Raising a lower bound a few Pauli strings at a time: 6 electrons in 4 orbitals of [CH₃S···CH₃···H]⁻ with C1 1.91 Å from S and 2.27 Å from H10

The reacting complex [CH₃S···CH₃···H]⁻, with C1 1.91 Å from S and 2.27 Å from H10, in a straight line. We keep 6 electrons in 4 localized RHF/cc-pVDZ orbitals, and freeze the other 30. Filled in the mean field: 1 = sp(S), 2 = σ(C1–S), 3 = s(H10). Empty: 4 = σ*(C1–S).

With 3 up and 3 down electrons there are 16 determinants, which fit in 4 qubits. Qubits 1 and 2 say which orbital has no up electron, as 00, 10, 01 or 11 for orbitals 1 to 4, and qubits 3 and 4 say which has no down electron. In Pauli strings, with rounded coefficients in millihartree and without its constant or any very small terms, H is defined as the average of this sum and its image under the exchange of qubits 1 ↔ 3 and 2 ↔ 4:
−162 X1 + 359 Z1 − 63 X2 + 498 Z2 + 4 X1X2 − 111 X1Z2 + 37 Y1Y2 + 62 Z1X2 − 122 Z1Z2 + 11 X1X3 − 15 X1Z3 + 73 Z1Z3 + 5 X1X4 + 23 X1Z4 − 35 Z1X4 − 38 Z1Z4 + 30 X2X4 − 48 X2Z4 + 68 Z2Z4 − 10 X1X2X3 − 27 X1X2Z3 + 45 X1Z2Z3 + 16 X1X2X4 − 14 X1X2Z4 + 2 X1Z2X4 − 32 X1Z2Z4 + 12 Y1Y2X3 − 9 Z1X2X3 + 30 Z1Z2X3 + 21 Y1Y2Z3 + 2 Y1Y2X4 − 5 Y1Y2Z4 + 26 Z1X2Z3 − 17 Z1Z2Z3 − 58 Z1X2X4 + 47 Z1X2Z4 − 18 Z1Z2X4 + 89 Z1Z2Z4 + 9 X1X2X3X4 − 14 X1X2X3Z4 − 14 Y1Y2X3X4 − 10 X1X2Z3X4 − 15 X1X2Z3Z4 + 13 X1Z2X3Z4 + 16 Y1Y2X3Z4 − 8 X1Z2Z3X4 − 16 X1Z2Z3Z4 + 8 Y1Y2Y3Y4 − 8 Y1Y2Z3X4 + 8 Y1Y2Z3Z4 + 29 Z1X2Z3X4 + 14 Z1X2Z3Z4 + 47 Z1Z2Z3Z4

E₀ is the lowest eigenvalue of this H. Its energy is linear in the moments, the expectation values of Pauli strings. As H is real, we can take the state to be real, so that strings with an odd number of Y's have moment zero. We also average the state over the exchange, so that a string and its image have the same moment. Minimizing ⟨H⟩ over all values of the moments that meet a chosen set of necessary conditions is a semidefinite program, and gives a lower bound (the moment or sum-of-squares hierarchy, or bootstrap).

The conditions that we impose are:
- Box bounds: every moment is within ±1.
- The square O†O has ⟨O†O⟩ ≥ 0 for every real combination O of the operators in a chosen basis, so that their moment matrix ⟨A†B⟩ is positive semidefinite. The basis can hold 1 and any string on one or two qubits, times i if it has an odd number of Y's. Products follow from X² = Y² = Z² = 1, XY = iZ, YZ = iX and ZX = iY. A moment enters the program when it first appears in H or in a condition, so a larger basis can bring new unknowns. So we test a candidate on the known part of its matrix, leaving out the operators whose products with it are new moments.

This H is small enough to diagonalize, so we do that first. To make a trial state, we take the main kets of the exact lowest state, and optimize and round their amplitudes. This trial state, which we don't normalize, gives an upper bound. Its kets give the qubits in order, with Z = 1 on 0 and Z = −1 on 1.
ψ = 200|1111⟩ − 19|1010⟩ − 4|0000⟩ − 4|1000⟩ − 4|0010⟩ − 4|0101⟩ − 2|1110⟩ − 2|1011⟩
Its energy is U ≈ −913.431, and its correlation energy, counted from its first ket, is 12.4. By the gap we mean U minus the lower bound, and by a gain or loss a rise or fall of the lower bound. We also use E₀ to judge our progress and decide when to stop.

We start with these operators in the basis:
Basis: 1
The bound is then −2473.

At each step we look for single operators or small groups that would rule out the current minimizer, and shortlist them, mainly by cheap estimates that use ψ. We try each candidate by solving again, and keep the one that raises the bound most per operator. Those that we show or work through are picked afterwards: the winner, and a sample that favours large gains and violations. Choices are made before rounding, and ties or very near ties are broken arbitrarily. Gains, losses and computed bounds follow from the rounded gaps, so a very small gain or loss shows as zero. Moments, matrix entries, weights and other diagnostics are each rounded from unrounded values, so they can disagree in the last digits, or show as zero when small. Numbers are computed in floating point unless they are called proved. Proved bounds are rounded outwards, and the windows between them come from the printed numbers, as do percentages. By the minimizer we mean the optimal moments, taken near their analytic centre if they aren't unique.

In tables, O combines the new operators, and perhaps some already in the basis, so that its square has a negative average at the minimizer.

Steps 1 to 3, showing only what we keep:
step | gap | add | O | ⟨O†O⟩ | in ψ | gain
1 | 1560 | X1, Z2, Z2Z4 | X1 − Z2 − Z2Z4 − 1 | −8.0 | 2.1 | 358
2 | 1202 | Z3, Z1Z3 | Z3 − 0.8 X1 + 0.8 Z1Z3 + 1 | −5.1 | 1.3 | 298
3 | 904 | Z3X4 | Z2 + Z3X4 + 1 | −3.0 | 1.0 | 196

The dual solution is a certificate: it writes ⟨H⟩ as the bound plus nonnegative terms, such as weighted squares. A term's slack is its value in ψ, so the slacks add up to the gap and show where the bound, or ψ, falls short. In a tight certificate, an operator's square can therefore have a large weight only if the operator nearly annihilates ψ. A certificate's split into squares isn't unique, so squares that we quote in different places can come from different splits.

Step 4. The gap is 708. We try 50 candidates, and show 9.
The off-diagonal moments that lower the minimizer's energy most, relative to ψ, are ⟨X1⟩ = 0.96 (0.00 in ψ; coefficient −162 in ⟨H⟩, counting every term with this moment), ⟨Z1X2X4⟩ = 1 (0.19 in ψ; coefficient −58 in ⟨H⟩), ⟨X2Z4⟩ = 1 (0.02 in ψ; coefficient −48 in ⟨H⟩) and ⟨X1Z2Z3⟩ = −1 (0.00 in ψ; coefficient 45 in ⟨H⟩).
add | O | ⟨O†O⟩ | in ψ | gain
iX1Y2 | iX1Y2 + 0.9 Z2 − 0.9 Z3 − 0.8 Z1Z3 | −2.0 | 1.6 | 37
X1Z2 | Z3 + X1Z2 + Z2Z4 | −3.0 | 1.0 | 81
X1Z2, X1Z3, Z3Z4 | Z2 − X1Z2 + X1Z3 + Z3Z4 | −7.8 | 0.04 | 207
X1Z3 | Z3 − X1Z3 + Z2Z4 | −2.9 | 1.0 | 97
iZ2Y3 | iZ2Y3 + 0.9 Z3 + 0.9 Z1Z3 | −2.3 | 1.0 | 53
Z2Z3 | X1 + Z2Z3 − 1 | −2.8 | 1.0 | 124
X2Z4 | X2Z4 − 0.9 Z3 − 0.9 | −2.3 | 1.0 | 62
Z2X4 | X1 + Z2X4 − 1 | −2.9 | 2.9 | 75
X3X4 | X1 − X3X4 − 1 | −2.9 | 3.0 | 25
We keep Z2Z3. To see why Z2Z3 and the constant go together, note that Z2Z3|1111⟩ = |1111⟩. So this ket of ψ is annihilated by Z2Z3 − 1. Its square averages to 0.039 in ψ, against 1.0 for Z2Z3 alone. The new certificate has Z2Z3 in the square of Z2Z3 − 0.29 Z1Z3 + 0.19 X1 − 0.5 + …, with weight 121, and its cross terms with Z2Z3 supply all of the coefficient 45 of ⟨X1Z2Z3⟩ in ⟨H⟩.

Step 5. The gap is 584. We try 50 candidates, and show 11.
(a) The minimizer has ⟨Y1Y2Z3⟩ = −1 (0.00 in ψ; coefficient 21 in ⟨H⟩), ⟨Y1Y2Z4⟩ = 1 (0.00 in ψ; coefficient −5 in ⟨H⟩) and ⟨Z1Z2⟩ = 0.91. For O = iY1X2 − Z2Z3 + Z2Z4,
⟨O†O⟩ = 3 + 2⟨Y1Y2Z3⟩ − 2⟨Y1Y2Z4⟩ − 2⟨Z1Z2⟩ = 3.00 − 2.00 − 2.00 − 1.82 = −2.82, against 1.0 in ψ.
Adding iY1X2 would constrain ⟨Y1Y2⟩, ⟨X1X2Z3⟩, ⟨Y1Y2Z3⟩ and ⟨Y1Y2Z4⟩, whose box-bound terms have slack 37 + 27 + 21 + 5 = 90. It gains 81.
(b) The minimizer has ⟨Z1X2Z3Z4⟩ = −1 (0.02 in ψ; coefficient 14 in ⟨H⟩), ⟨Z1X2Z3⟩ = −1 (−0.02 in ψ; coefficient 26 in ⟨H⟩) and ⟨Z2⟩ = −0.92. For O = Z3 + Z1X4 + Z2Z3,
⟨O†O⟩ = 3 + 2⟨Z1X2Z3⟩ + 2⟨Z2⟩ + 2⟨Z1X2Z3Z4⟩ = 3.00 − 2.00 − 1.84 − 2.00 = −2.84, against 1.0 in ψ.
Adding Z1X4 would constrain ⟨Z1X2Z3⟩, ⟨Z1Z2X4⟩ and ⟨Z1X2Z3Z4⟩, whose box-bound terms have slack 26 + 18 + 14 = 58. It gains 72.
Gains from other candidates: iY4 → 28; Y1Y2 → 63; X1X4 → 29; iZ1Y4 → 22; iY2X3 → 7; Z2X3 → 31; iZ2Y3 → 75; iY2X4 → 81; iX3Y4 → 75.
We keep iY1X2. The new certificate has iY1X2 in the square of Z3 + 0.71 Z2 − 0.32 iY1X2 + 1.01 + …, with weight 81, and its cross terms with iY1X2 supply all of the coefficient 37 of ⟨Y1Y2⟩ in ⟨H⟩.

Step 6. The gap is 503. We try 50 candidates, and show 7.
(a) The minimizer has ⟨X1Z4⟩ = −1 (0.00 in ψ; coefficient 23 in ⟨H⟩), ⟨Z1Z2X3⟩ = −1 (0.00 in ψ; coefficient 30 in ⟨H⟩) and ⟨Z1⟩ = −0.85. For O = iZ2Y3 + 0.9 Z3 + 0.9 Z1Z3,
⟨O†O⟩ = 2.62 + 1.8⟨X1Z4⟩ + 1.8⟨Z1Z2X3⟩ + 1.62⟨Z1⟩ = 2.62 − 1.80 − 1.80 − 1.38 = −2.36, against 1.0 in ψ.
Adding iZ2Y3 would constrain ⟨Z1Z2X3⟩, ⟨X1Z4⟩ and ⟨X1X2Z4⟩, whose box-bound terms have slack 30 + 23 + 14 = 67. It gains 75.
(b) The minimizer has ⟨X2X4⟩ = −1 (−0.19 in ψ; coefficient 30 in ⟨H⟩), ⟨Z1X2X4⟩ = 1 (0.19 in ψ; coefficient −58 in ⟨H⟩), ⟨Z2⟩ = −0.91 and ⟨Z1Z2⟩ = 0.89. For O = iY2X4 + 0.9 Z2Z4 + 0.8 Z2 − 0.8 Z2Z3,
⟨O†O⟩ = 3.09 + 1.6⟨X2X4⟩ − 1.6⟨Z1X2X4⟩ + 1.44⟨Z2⟩ − 1.44⟨Z1Z2⟩ − 1.28⟨Z1⟩ = 3.09 − 1.60 − 1.60 − 1.31 − 1.28 + 1.09 = −1.61, against 0.94 in ψ.
Adding iY2X4 would constrain ⟨Z1X2X4⟩ and ⟨X2X4⟩, whose box-bound terms have slack 47 + 24 = 71. It gains 80.
Gains from other candidates: Z1X2 and Z3Z4 → 96; X1Z3 → 55; iZ1Y3 → 39; X1Z4 → 75; Z3Z4 → 37.
We keep iY2X4. The new certificate has iY2X4 in the square of Z2Z3 − 0.52 Z2 − 0.27 iY2X4 − 1.13 + …, with weight 109, and its cross terms with iY2X4 supply all of the coefficient −58 of ⟨Z1X2X4⟩ in ⟨H⟩.

Step 7. The gap is 423. We try 50 candidates, and show 7.
Terms with most slack, taking at most one from each block: the square of Z2 − 0.58 X1 − 0.43 Z2Z3 + 1.51 + … with weight 98 has 40; 30(1 + ⟨Z1Z2X3⟩) has 30.
Off the diagonal, the energy is lowered most by ⟨X1⟩ = 0.64 (0.00 in ψ; coefficient −162 in ⟨H⟩), ⟨Z1Z2X3⟩ = −1 (0.00 in ψ; coefficient 30 in ⟨H⟩) and ⟨Z1X2Z3⟩ = −1 (−0.02 in ψ; coefficient 26 in ⟨H⟩).
The minimizer has ⟨X1Z2Z3Z4⟩ = 1 (0.00 in ψ; coefficient −16 in ⟨H⟩), ⟨X1X2X3⟩ = 1 (0.00 in ψ; coefficient −10 in ⟨H⟩), ⟨X1Z3⟩ = −0.42 (0.00 in ψ; coefficient −15 in ⟨H⟩), ⟨Z2Z4⟩ = 0.92 and ⟨Y1Y2Z4⟩ = 0.19. For O = Z1X3 − 0.9 Z2Z4 − 0.6 iY1X2 + 0.7,
⟨O†O⟩ = 2.66 − 1.8⟨X1Z2Z3Z4⟩ − 1.2⟨X1X2X3⟩ + 1.4⟨X1Z3⟩ − 1.08⟨Y1Y2Z4⟩ − 1.26⟨Z2Z4⟩ = 2.66 − 1.80 − 1.20 − 0.59 − 0.21 − 1.16 = −2.30, against 1.4 in ψ.
Adding Z1X3 would constrain ⟨Z1Z2X3⟩, ⟨X1Z2Z3Z4⟩ and ⟨X1X2X3⟩, whose box-bound terms have slack 30 + 16 + 10 = 56. It gains 65.
Other candidates:
add | O | ⟨O†O⟩ | in ψ | gain
Z1 | Z1 + 0.6 iY1X2 + 0.6 Z2Z4 + 0.6 Z3X4 | −1.6 | 0.86 | 50
Z1, Z2X3 | Z2X3 + 0.9 Z1 + 0.9 | −2.3 | 1.0 | 116
iY4 | Z3X4 + 0.7 X1 + 0.7 iY4 | −0.43 | 0.61 | 22
X1Z3 | X1Z3 + 0.8 X1 + 0.8 Z3X4 − 0.6 Z2Z4 | −3.0 | 1.0 | 57
Z1X4 | Z3 + Z1X4 + Z2Z3 | −2.8 | 1.0 | 80
iZ2Y3 | iZ2Y3 + 0.9 Z3 + 0.9 Z1Z3 | −2.3 | 1.0 | 76
We keep Z1X4. Note that Z1X4|1111⟩ = Z3X4|1111⟩. So this ket of ψ is annihilated by Z1X4 − Z3X4. Its square averages to 0.003 in ψ, against 1.0 for Z1X4 alone. The new certificate has Z1X4 in the square of Z3 − 0.99 Z3X4 + 0.91 Z1X4 − 0.99 + …, with weight 14, and its cross terms with Z1X4 supply all of the coefficient 26 of ⟨Z1X2Z3⟩ in ⟨H⟩.

Step 8. The gap is 343. We try 50 candidates, and show 8.
(a) The minimizer has ⟨X1Z4⟩ = −1 (0.00 in ψ; coefficient 23 in ⟨H⟩), ⟨Z1Z2X3⟩ = −1 (0.00 in ψ; coefficient 30 in ⟨H⟩) and ⟨Z1⟩ = −0.82. For O = X1Z4 + 0.9 Z3 + 0.9,
⟨O†O⟩ = 2.62 + 1.8⟨Z1Z2X3⟩ + 1.8⟨X1Z4⟩ + 1.62⟨Z1⟩ = 2.62 − 1.80 − 1.80 − 1.33 = −2.31, against 1.0 in ψ.
Adding X1Z4 would bring in the new moments ⟨Y1Y4⟩ and ⟨X1Y2Y4⟩, and constrain ⟨Z1Z2X3⟩, ⟨X1Z4⟩ and ⟨X1Z2Z3Z4⟩, whose box-bound terms have slack 30 + 23 + 16 = 69. It gains 70.
(b) For O = iZ2Y3 + 0.9 Z3 + 0.9 Z1Z3,
⟨O†O⟩ = 2.62 + 1.8⟨X1Z4⟩ + 1.8⟨Z1Z2X3⟩ + 1.62⟨Z1⟩ = 2.62 − 1.80 − 1.80 − 1.33 = −2.31, against 1.0 in ψ.
Adding iZ2Y3 would constrain ⟨Z1Z2X3⟩, ⟨X1Z4⟩ and ⟨X1X2Z4⟩, whose box-bound terms have slack 30 + 23 + 14 = 67. It gains 80.
Gains from other candidates: iY3 → 34; iX1Y2 → 25; X1X3 → 23; X3X4 → 28; iY3X4 → 16; iZ3Y4 → 11.
We keep iZ2Y3. The new certificate has iZ2Y3 in the square of Z2Z3 − 0.74 Z1Z3 + 0.73 Z2 − 0.37 iZ2Y3 + …, with weight 55, and its cross terms with iZ2Y3 supply all of the coefficient 30 of ⟨Z1Z2X3⟩ in ⟨H⟩.

Step 9. The gap is 263.2. We try 50 candidates, and show 12.
Terms with most slack: the square of Z2 − 0.49 Z2Z3 − 0.44 X1 + 1.13 + … with weight 121 has 26; 29(1 + ⟨Z1X2Z3X4⟩) has 24.
(a) The minimizer has ⟨Y1Y2X4⟩ = −1 (0.04 in ψ; coefficient 2 in ⟨H⟩), ⟨X1X2⟩ = −1 (0.00 in ψ; coefficient 4 in ⟨H⟩), ⟨Y1Y2⟩ = −0.12, ⟨Z1Z2⟩ = 0.81, ⟨X1X2X4⟩ = −0.46 and ⟨Z1Z2X4⟩ = −0.09. For O = iX1Y2 − 0.7 iY1X2 − 0.7 Z1X4 + 0.6 Z2,
⟨O†O⟩ = 2.34 − 1.4⟨Z1Z2⟩ + 1.4⟨Y1Y2X4⟩ + 1.2⟨X1X2⟩ + 0.98⟨X1X2X4⟩ + 0.84⟨Y1Y2⟩ − 0.84⟨Z1Z2X4⟩ = 2.34 (diagonal) − 4.21 (cross terms) = −1.87, against 1.0 in ψ.
Adding iX1Y2 would constrain ⟨X1X4⟩, ⟨X1X2⟩ and ⟨Y1Y2X4⟩, whose box-bound terms have slack 5 + 4 + 2 = 11. It gains 16.4.
(b) The minimizer has ⟨X1X4⟩ = −1 (0.00 in ψ; coefficient 5 in ⟨H⟩). For O = iY1 + 0.7 Z1X4 + 0.7 iY2X4,
⟨O†O⟩ = 1.98 + 1.4⟨X1X4⟩ + 1.4⟨Y1Y2X4⟩ = 1.98 − 1.40 − 1.40 = −0.82, against 2.0 in ψ.
Adding iY1 would bring in the new moment ⟨Y1Z2Y3⟩, and constrain ⟨X1X4⟩ and ⟨Y1Y2X4⟩, whose box-bound terms have slack 5 + 2 = 7. It gains 20.8.
Gains from other candidates: X3, X1X4 and Z2X3 → 98.3; iY3 → 4.7; X1Z2 → 34.1; X1X4 → 17.2; iX1Y4 → 6.5; X1Z4 → 14.4; iY1X4 → 2.8; Z1Z4 → 12.1; Z2X3 → 40.8; iX3Y4 → 6.1.
We keep Z2X3. Note that Z2X3|1111⟩ = iZ2Y3|1111⟩. So this ket of ψ is annihilated by Z2X3 − iZ2Y3. Its square averages to 0.005 in ψ, against 1.0 for Z2X3 alone. The new certificate has Z2X3 in the square of Z2Z4 + 0.95 Z2 − 0.92 Z2X3 + 0.79 iZ2Y3 + …, with weight 41, and its cross terms with Z2X3 supply −75 of the coefficient −111 of ⟨X1Z2⟩ in ⟨H⟩.

Step 10. The gap is 222.4. We try 50 candidates, and show 6.
Off the diagonal, the energy is lowered most by ⟨X1⟩ = 0.20 (0.00 in ψ; coefficient −162 in ⟨H⟩), ⟨Z1X2Z3X4⟩ = −1 (−0.19 in ψ; coefficient 29 in ⟨H⟩) and ⟨X2⟩ = 0.24 (−0.02 in ψ; coefficient −63 in ⟨H⟩).
add | O | ⟨O†O⟩ | in ψ | gain
iX1Y2 | iX1Y2 − 0.7 Z1X4 + 0.6 Z2 − 0.6 iY1X2 | −1.8 | 1.1 | 25.6
Z1Z2 | Z2 − Z3 + Z1Z2 − Z1Z3 | −0.84 | 0.013 | 20.1
X1Z3 | X1Z3 − 0.7 Z2Z4 + 0.6 X1 + 0.6 Z3X4 | −1.8 | 1.0 | 29.9
X1X4 | Z2 + X1X4 + 1 | −2.9 | 1.0 | 26.2
X1Z4 | X1Z4 − 0.9 Z2Z3 − 0.7 Z2 + 0.7 Z2X3 | −2.1 | 1.5 | 29.7
Z1Z4 | Z1Z4 − 0.8 Z2X3 + 0.7 Z2 | −0.87 | 0.73 | 32.8
We keep Z1Z4. Note that Z1Z4|1111⟩ = Z1Z3|1111⟩. So this ket of ψ is annihilated by Z1Z4 − Z1Z3. Its square averages to 0.039 in ψ, against 1.0 for Z1Z4 alone. The new certificate has Z1Z4 in the square of Z3 + 0.57 Z1Z3 − 0.33 Z1Z4 + 0.15 Z2X3 + 0.34 + …, with weight 156, and its cross terms with Z1Z4 supply all of the coefficient −16 of ⟨X1Z2Z3Z4⟩ in ⟨H⟩.

Step 11. The gap is 189.6. We try 50 candidates, and show 10.
Terms with most slack: 29(1 + ⟨Z1X2Z3X4⟩) has 24; 16(1 + ⟨Y1Y2X3Z4⟩) has 16.
(a) The minimizer has ⟨X1X4⟩ = −1 (0.00 in ψ; coefficient 5 in ⟨H⟩), ⟨X1Z2X4⟩ = −1 (0.00 in ψ; coefficient 2 in ⟨H⟩) and ⟨Z2⟩ = −0.96. For O = Z2 + X1X4 + 1,
⟨O†O⟩ = 3 + 2⟨X1Z2X4⟩ + 2⟨Z2⟩ + 2⟨X1X4⟩ = 3.00 − 2.00 − 1.92 − 2.00 = −2.92, against 1.0 in ψ.
Adding X1X4 would bring in the new moment ⟨Y1Y4⟩, and constrain ⟨X1X2X3Z4⟩, ⟨X1Z2Z3X4⟩, ⟨X1X4⟩ and ⟨X1Z2X4⟩, whose box-bound terms have slack 14 + 8 + 5 + 2 = 29. It gains 27.9.
(b) The minimizer has ⟨X1X2⟩ = −1 (0.00 in ψ; coefficient 4 in ⟨H⟩), ⟨X1X3⟩ = −1 (−0.04 in ψ; coefficient 11 in ⟨H⟩), ⟨X1⟩ = 0.07 and ⟨X1X2X3⟩ = 1. For O = X1X4 + 0.9 X1X3 − 0.5 X3 + 0.9,
⟨O†O⟩ = 2.87 + 1.8⟨X1X2⟩ − ⟨X1X2X3⟩ + 1.8⟨X1X4⟩ − 1.8⟨X1⟩ + 1.62⟨X1X3⟩ = 2.87 − 1.80 − 1.00 − 1.80 − 0.13 − 1.62 = −3.48, against 2.8 in ψ.
Adding X3, X1X3 and X1X4 would bring in the new moments ⟨Y1Y3⟩ and ⟨Y1Y4⟩, and constrain ⟨X1X2X3Z4⟩, ⟨X1Z2X3Z4⟩, ⟨X1X3⟩, ⟨X1X2X3⟩ and 4 more, whose box-bound terms have slack 14 + 13 + 11 + 10 + 19 = 67. They gain 72.6, and separately they gain 17.9, 23.4 and 27.9.
Gains from other candidates: X2 → 7.3; X1X2, X1Z4 and X2X3 → 79.4; iX1Y2 → 22.9; X1Z2 and X3X4 → 49.5; X2X3 → 25.7; iY2X3 → 8.7; Y2Y3 → 5.0; X3Z4 → 3.2.
We keep X1X4. The new certificate has X1X4 in the square of Z2X3 − 0.97 iZ2Y3 − 0.7 Z2Z4 − 0.31 X1X4 + …, with weight 22, and its cross terms with X1X4 supply all of the coefficient −14 of ⟨X1X2X3Z4⟩ in ⟨H⟩.

Step 12. The gap is 161.7. We try 50 candidates, and show 6.
Off the diagonal, the energy is lowered most by ⟨Z1X2Z3X4⟩ = −1 (−0.19 in ψ; coefficient 29 in ⟨H⟩), ⟨X2⟩ = 0.25 (−0.02 in ψ; coefficient −63 in ⟨H⟩) and ⟨Y1Y2X3Z4⟩ = −1 (0.00 in ψ; coefficient 16 in ⟨H⟩).
add | O | ⟨O†O⟩ | in ψ | gain
X3 | X3 + 0.8 X1 − 0.8 X1X4 | −1.2 | 2.2 | 28.4
X3, X1X2 | X3 + 0.7 X1 − 0.6 X1X2 − 0.6 X1X4 | −2.1 | 2.1 | 45.9
iX1Y2 | iX1Y2 + 0.6 Z2 − 0.6 iY1X2 − 0.6 Z1X4 | −1.6 | 0.94 | 18.8
iY1X3 | iY1X3 − 0.7 Z1X4 − 0.7 iY2X4 | −0.82 | 1.9 | 13.8
iY2Z3 | iZ2Y3 + 0.9 Z1Z3 − 0.9 Z2X3 − 0.9 Z2Z3 + 0.4 iY2Z3 | −0.16 | 0.21 | 5.6
X2X4 | X2X4 + 0.6 Z1Z3 + 0.6 X1X4 − 0.6 iY2X4 | −1.5 | 0.68 | 29.8
We keep X2X4. Note that X2X4|1111⟩ = iY2X4|1111⟩. So this ket of ψ is annihilated by X2X4 − iY2X4. Its square averages to 0.041 in ψ, against 1.0 for X2X4 alone. The new certificate has X2X4 in the square of X2X4 − 0.86 iY2X4 + 0.81 Z2 + 0.37 Z1Z3 + …, with weight 39, and its cross terms with X2X4 supply all of the coefficient 29 of ⟨Z1X2Z3X4⟩ in ⟨H⟩.

Step 13. The gap is 131.9. We try 51 candidates, and show 8.
Terms with most slack: 16(1 + ⟨Y1Y2X3Z4⟩) has 16; 14(1 − ⟨Y1Y2X3X4⟩) has 13; 13(1 + ⟨X1Z2X3Z4⟩) has 13.
(a) The minimizer has ⟨Y1Y2X4⟩ = −1 (0.04 in ψ; coefficient 2 in ⟨H⟩), ⟨X1X2X3⟩ = 1 (0.00 in ψ; coefficient −10 in ⟨H⟩), ⟨Z1Z2⟩ = 0.91, ⟨X1X2X4⟩ = −0.09, ⟨Y1Y2X3⟩ = −0.12 and ⟨X1X2Z3Z4⟩ = −0.07. For O = iX1Y2 − 0.6 Z1X4 − 0.6 Z2X3 − 0.5 iY1X2,
⟨O†O⟩ = 1.97 + 1.2⟨Y1Y2X4⟩ − 1.2⟨X1X2X3⟩ − ⟨Z1Z2⟩ + 0.72⟨X1X2Z3Z4⟩ + 0.6⟨X1X2X4⟩ − 0.6⟨Y1Y2X3⟩ = 1.97 (diagonal) − 3.34 (cross terms) = −1.37, against 1.0 in ψ.
Adding iX1Y2 would constrain ⟨X1X2X3⟩ and ⟨Y1Y2X4⟩, whose box-bound terms have slack 10 + 2 = 12. It gains 15.2.
(b) The minimizer has ⟨X1Z2X3Z4⟩ = −1 (−0.04 in ψ; coefficient 13 in ⟨H⟩), ⟨X1X2X3X4⟩ = −1 (−0.04 in ψ; coefficient 9 in ⟨H⟩) and ⟨Y2Y4⟩ = 0.21. For O = X1X3 + 0.8 X2X4 + 0.8 Z2Z4,
⟨O†O⟩ = 2.28 + 1.6⟨X1X2X3X4⟩ + 1.6⟨X1Z2X3Z4⟩ − 1.28⟨Y2Y4⟩ = 2.28 − 1.60 − 1.60 − 0.27 = −1.19, against 1.9 in ψ.
Adding X1X3 would bring in the new moment ⟨Y1Y3⟩, and constrain ⟨X1Z2X3Z4⟩, ⟨X1X3⟩ and ⟨X1X2X3X4⟩, whose box-bound terms have slack 13 + 11 + 9 = 33. It gains 31.1.
Gains from other candidates: iY1 → 10.7; X3 → 28.3; Y1Y2 → 16.9; Z1Z2 → 2.9; X1Z3 → 18.2; iZ2Y4 → 10.3.
We keep X1X3.

Step 14. The gap is 100.8. We try 50 candidates, and show 8.
Off the diagonal, the energy is lowered most by ⟨Y1Y2X3Z4⟩ = −1 (0.00 in ψ; coefficient 16 in ⟨H⟩), ⟨Y1Y2X3X4⟩ = 1 (0.04 in ψ; coefficient −14 in ⟨H⟩), ⟨X1X2X3⟩ = 1 (0.00 in ψ; coefficient −10 in ⟨H⟩) and ⟨X2⟩ = 0.14 (−0.02 in ψ; coefficient −63 in ⟨H⟩).
add | O | ⟨O†O⟩ | in ψ | gain
Z1 | Z3 + 0.9 Z1 + 0.6 Z1Z3 + 0.3 X1X4 − 0.2 X1 + 1.3 | −0.057 | 0.14 | 1.2
iX1Y2 | iX1Y2 − 0.6 Z1X4 − 0.6 Z2X3 − 0.5 iY1X2 | −1.3 | 1.0 | 14.3
X1Z2 | X1 + X1Z2 − 0.9 Z2 − 0.3 X1X4 − 0.9 | −0.26 | 0.13 | 7.6
iY1X3 | iY1X3 − 0.6 X1X3 − 0.6 Z1X4 − 0.6 iY2X4 | −1.4 | 0.83 | 25.7
iY1X3, iY1Z3, iY2Z4 | iY1X3 + iY1Z3 − iY2X4 + iY2Z4 | −4.0 | 4.0 | 64.2
Z1X3 | Z1X3 − 0.6 iY1X2 − 0.6 X2X4 − 0.5 iZ2Y3 | −1.2 | 1.0 | 19.9
iZ1Y3 | Z3 + Z1Z3 − 0.9 iZ1Y3 + 0.9 iZ2Y3 − 0.3 X1X3 | −0.20 | 0.15 | 3.5
Y2Y4 | Y2Y4 − 0.7 iZ2Y3 + 0.7 X2X4 | −0.83 | 0.60 | 2.2
We keep iY1X3.

Step 15. The gap is 75.1. We try 50 candidates, and show 10.
Terms with most slack: 16(1 + ⟨Y1Y2X3Z4⟩) has 16; 10(1 − ⟨X1X2Z3X4⟩) has 10.
Off the diagonal, the energy is lowered most by ⟨Y1Y2X3Z4⟩ = −1 (0.00 in ψ; coefficient 16 in ⟨H⟩), ⟨X2⟩ = 0.14 (−0.02 in ψ; coefficient −63 in ⟨H⟩) and ⟨X1⟩ = 0.07 (0.00 in ψ; coefficient −162 in ⟨H⟩).
add | O | ⟨O†O⟩ | in ψ | gain
X3 | Z2Z4 − 0.9 X3 − 0.8 Z2X3 + 0.6 Z2 + 0.4 Z3 | −0.34 | 0.032 | 7.0
X4 | Z2 − X4 − 0.8 Z1X4 + 0.2 X2X4 + 1 | −0.17 | 0.050 | 4.4
Y1Y2, X3Z4 | Y1Y2 + 0.6 iY1X2 + 0.6 X3Z4 − 0.6 Z3X4 | −1.3 | 1.0 | 36.4
X1Z3, iY1Z3, iY2Z4 | iY1Z3 − 0.6 X1Z3 − 0.6 iY2X4 + 0.6 iY2Z4 | −1.4 | 0.93 | 49.1
Y1Y3 | iY1X3 − 0.5 X1X3 + 0.5 Y1Y3 − 0.2 Z1X4 + 0.1 X1X4 − 0.1 iY2X4 | −0.034 | 0.055 | 2.9
iY1Z3, iY2Z4 | iY1Z3 + iY2Z4 + 0.7 iY1X3 − 0.7 iY2X4 | −2.0 | 3.0 | 38.5
iZ1Y4 | iZ1Y4 − 0.7 Z1X4 + 0.7 iZ2Y3 | −0.74 | 0.61 | 13.2
iY2X3 | X1X3 − iY1X3 − 0.7 Z2 − 0.6 Z2Z3 + 0.24 Z1X4 − 0.2 iY2X3 | −0.016 | 0.10 | 1.2
Y2Y4 | Y2Y4 − 0.8 iZ2Y3 + 0.7 X2X4 | −0.94 | 0.75 | 2.2
iY3Z4 | iY3Z4 + 0.8 X2X4 − 0.7 iZ2Y3 | −0.94 | 0.75 | 6.7
We keep iY1Z3 and iY2Z4.

Step 16. The gap is 36.6. We try 51 candidates, and show 11.
Terms with most slack: 10(1 − ⟨X1X2Z3X4⟩) has 10; the square of Z2 + 0.53 Z1Z3 + 0.5 Z3 + 0.79 + … with weight 69 has 8; 8.0(1 + ⟨Y1Y2Y3Y4⟩) has 8.
(a) The minimizer has ⟨Y1Y2X4⟩ = −1 (0.04 in ψ; coefficient 2 in ⟨H⟩), ⟨Z2Z4⟩ = 0.95 and ⟨Y1X2Y4⟩ = 0.11. For O = iY3Z4 + 0.8 X2X4 − 0.7 iZ2Y3,
⟨O†O⟩ = 2.13 + 1.6⟨Y1Y2X4⟩ − 1.4⟨Z2Z4⟩ − 1.12⟨Y1X2Y4⟩ = 2.13 − 1.60 − 1.33 − 0.12 = −0.92, against 0.75 in ψ.
Adding iY3Z4 would bring in the new moment ⟨Y1X2Y3Z4⟩, and constrain ⟨Y1Y2X4⟩, whose box-bound term has slack 2.1. It gains 3.7.
(b) The minimizer has ⟨X1X2Z3X4⟩ = 1 (0.04 in ψ; coefficient −10 in ⟨H⟩) and ⟨Z1⟩ = −0.94. For O = X1X2 − 0.7 iY1X2 − 0.7 Z3X4,
⟨O†O⟩ = 1.98 + 1.4⟨Z1⟩ − 1.4⟨X1X2Z3X4⟩ = 1.98 − 1.32 − 1.40 = −0.74, against 0.53 in ψ.
Adding X1X2 would bring in the new moment ⟨X1Y2Y3⟩, and constrain ⟨X1X2Z3X4⟩, whose box-bound term has slack 9.6. It gains 12.2.
Gains from other candidates: X4 → 2.5; Y1Y2 → 6.3; iZ1Y2 → 7.0; X1Z3 → 10.6; Y1Y3 → 3.5; Z1X3 → 11.4; Y1Y4 → 3.7; X2Z3 → 10.4; Y2Y4 → 2.8.
We keep X1X2. The new certificate has X1X2 in the square of iY1X2 − 0.99 X1X2 − 0.79 Z2 + 0.27 Z3X4 + …, with weight 19, and its cross terms with X1X2 supply all of the coefficient −10 of ⟨X1X2Z3X4⟩ in ⟨H⟩.

Step 17. The gap is 24.44. We try 50 candidates, and show 10.
Terms with most slack: 8.0(1 + ⟨Y1Y2Y3Y4⟩) has 8; the square of Z2 − 0.66 iY1X3 + 0.65 X1X3 + 0.81 + … with weight 43 has 6; 2.0(1 + ⟨Y1Y2X4⟩) has 2.1.
Off the diagonal, the energy is lowered most by ⟨X2⟩ = 0.14 (−0.02 in ψ; coefficient −63 in ⟨H⟩), ⟨Y1Y2Y3Y4⟩ = −1 (−0.04 in ψ; coefficient 8 in ⟨H⟩), ⟨X1⟩ = 0.04 (0.00 in ψ; coefficient −162 in ⟨H⟩) and ⟨Z1X2⟩ = −0.08 (0.02 in ψ; coefficient 62 in ⟨H⟩).
add | O | ⟨O†O⟩ | in ψ | gain
X2 | X2 + iY2Z4 − 0.9 X1X3 + 0.9 iY1X3 | −0.68 | 0.002 | 8.96
iY2 | iY1X3 + iY2Z4 + 0.9 iY2 − 0.8 X1X3 | −0.38 | 0.089 | 8.78
Z1X2 | Z1X2 − iY1X3 − iY2Z4 + 0.8 X1X3 | −0.70 | 0.046 | 9.37
iZ1Y2 | iZ1Y2 + 0.8 X1X4 − 0.7 iY2Z4 | −1.0 | 0.78 | 10.41
iX1Y3 | X1X3 − 0.6 iX1Y3 − 0.5 iY1X3 − 0.5 Z2Z4 + 0.3 Z3X4 + 0.6 | −0.031 | 0.11 | 1.87
X1Z3 | X1Z3 − 0.9 X2X4 + 0.8 iY2X4 − 0.5 iY1Z3 + 0.4 X1 − 0.2 Z2Z4 | −0.15 | 0.012 | 3.43
Y1Y3 | iY1X3 − 0.5 X1X3 + 0.5 Y1Y3 − 0.2 Z1X4 + 0.2 iY2Z4 | −0.040 | 0.10 | 3.06
iY1X4 | X1X3 − iY1X3 − 0.8 X1X4 + 0.8 iY1X4 + 0.2 Z1X4 | −0.083 | 0.049 | 4.20
Z2X4 | iY1X2 − Z2X4 − 0.7 X1X2 + 0.6 Z3X4 | −1.7 | 0.32 | 8.56
iY3Z4 | iY3Z4 − 0.7 iZ2Y3 + 0.7 X2X4 | −0.89 | 0.60 | 3.52
We keep iZ1Y2. The new certificate has iZ1Y2 in the square of Z2Z4 + 0.87 Z3 + 0.65 Z2 + 0.47 iZ1Y2 + …, with weight 63, and its cross terms with iZ1Y2 supply 38 of the coefficient 62 of ⟨Z1X2⟩ in ⟨H⟩.

Step 18. The gap is 14.03. We try 50 candidates, and show 7.
Off the diagonal, the energy is lowered most by ⟨Y1Y2Y3Y4⟩ = −1 (−0.04 in ψ; coefficient 8 in ⟨H⟩), ⟨X1⟩ = 0.026 (0.005 in ψ; coefficient −162 in ⟨H⟩) and ⟨X1X2X3⟩ = 0.23 (0.00 in ψ; coefficient −10 in ⟨H⟩).
add | O | ⟨O†O⟩ | in ψ | gain
Y1Y2, Y3Y4 | Y1Y2 + 0.7 iY1X2 + 0.7 Y3Y4 | −0.77 | 0.56 | 10.68
Z1Z2 | Z1Z2 − Z1Z3 + Z2Z3 − 0.4 iY2X4 − 1 | −0.040 | 0.0091 | 1.63
Y1Y3, Y2Y4 | Y2Y4 + 0.7 Y1Y3 + 0.7 iY2X4 | −0.77 | 0.56 | 9.94
iZ1Y4 | iY1X3 − Z1X4 − 0.9 X1X3 + 0.9 iZ1Y4 | −0.36 | 0.059 | 2.67
Y2Y4 | iZ2Y3 − Y2Y4 − 0.9 X2X4 − 0.8 Z2X3 | −0.78 | 0.063 | 1.42
Z2X4 | iY1X2 − Z2X4 − 0.9 X1X2 + 0.8 Z3X4 | −0.77 | 0.11 | 4.00
X3X4 | iY2Z4 − 0.9 iZ1Y2 + 0.3 X3X4 + 0.2 Z1X4 + 0.1 iY1Z3 | −0.025 | 0.13 | 0.42
We keep Y1Y2 and Y3Y4.

Step 19. The gap is 3.35. We try 49 candidates, and show 9.
Off the diagonal, the energy is lowered most by ⟨X1⟩ = 0.023 (0.005 in ψ; coefficient −162 in ⟨H⟩), ⟨X1X2X3Z4⟩ = 0.12 (0.00 in ψ; coefficient −14 in ⟨H⟩), ⟨Y1Y2X3X4⟩ = 0.11 (0.04 in ψ; coefficient −14 in ⟨H⟩) and ⟨X1Z2Z4⟩ = 0.030 (0.005 in ψ; coefficient −32 in ⟨H⟩).
add | O | ⟨O†O⟩ | in ψ | gain
Z1 | Z1 + Z3 + Z1Z3 + 1 | −0.029 | 0.013 | 0.70
iX1Y2 | X1X2 − iX1Y2 + 0.9 Z1X4 − 0.9 Z3X4 | −0.38 | 0.043 | 0.83
iY1Z2 | iY1Z2 + X2X4 + 0.9 X1 − 0.9 iY2X4 | −0.37 | 0.10 | 0.93
Z1X2 | iY1X2 + Y1Y2 + iZ1Y2 − 0.9 Z1X2 + 0.4 X1X4 | −0.13 | 0.094 | 1.67
iX1Y4, X2Z4 | iZ1Y2 + 0.9 X1X4 − 0.9 iX1Y4 − 0.9 X2Z4 | −0.37 | 0.058 | 2.20
X2Z4 | X1X3 − X2Z4 + 0.9 iZ1Y2 − 0.9 iY1X3 | −0.16 | 0.029 | 1.97
Y2Y4 | iZ2Y3 − Y2Y4 − 0.9 Z2X3 − 0.9 X2X4 | −0.43 | 0.033 | 0.65
Z2X4 | X1X2 − iY1X2 + 0.9 Z2X4 − 0.9 Z3X4 | −0.40 | 0.037 | 1.73
X3Z4 | X3Z4 − 0.9 iZ2Y3 + 0.9 X2X4 − 0.9 iY2X4 | −0.39 | 0.052 | 1.71
We keep X2Z4.

With 24 operators added, the bound is −914.806 and the gap is 1.375. We stop here to keep the program small.

Putting every allowed operator into the basis would leave a gap of 0.113.

To see which of the first 18 choices still matter, we take each out of the final basis in turn:
operators | gain when added | loss if removed now
X1, Z2, Z2Z4 | 358 | 216.5
Z3, Z1Z3 | 298 | 204.7
Z3X4 | 196 | 12.15
Z2Z3 | 124 | 9.12
iY1X2 | 81 | 6.75
iY2X4 | 80 | 4.38
Z1X4 | 80 | 25.45
iZ2Y3 | 80 | 5.32
Z2X3 | 40.8 | 33.7
Z1Z4 | 32.8 | 34.2
X1X4 | 27.9 | 10.60
X2X4 | 29.8 | 34.0
X1X3 | 31.1 | 36.5
iY1X3 | 25.7 | 27.65
iY1Z3, iY2Z4 | 38.5 | 28.7
X1X2 | 12.2 | 9.87
iZ1Y2 | 10.41 | 6.10
Y1Y2, Y3Y4 | 10.68 | 11.02

The sum-of-squares certificate for the conditions that we chose, rounded to rational numbers and verified in exact arithmetic, proves E₀ ≥ −914.806. These are some of its main squares:
weight | operator | slack
88 | iY2X4 − 0.91 X2X4 − 0.6 Z2Z3 + 0.38 X2Z4 + … | 0.34
79 | iY1X2 + 0.64 Y1Y2 − 0.5 X2Z4 + 0.36 iZ1Y2 + … | 0.22
60 | Z2Z4 + 0.9 Z2 + 0.63 Z3 + 0.56 + … | 0.51
45 | Z1Z3 − 0.76 Z1Z4 + 0.73 Z3 + 0.91 + … | 0.15
26 | X1X3 − 0.97 iY1X3 − 0.6 Z2 − 0.45 iZ2Y3 + … | 0.11
18 | iZ2Y3 − Z2X3 + 0.47 Z1Z4 + 0.47 Z1X4 + … | 0.03

With the trial state, we have proved −914.806 ≤ E₀ ≤ −913.430, a window of 1.376, or 11% of ψ's correlation energy. Our earlier diagonalization gave E₀ ≈ −913.544, so the lower bound is off by 1.262 and the upper by 0.114.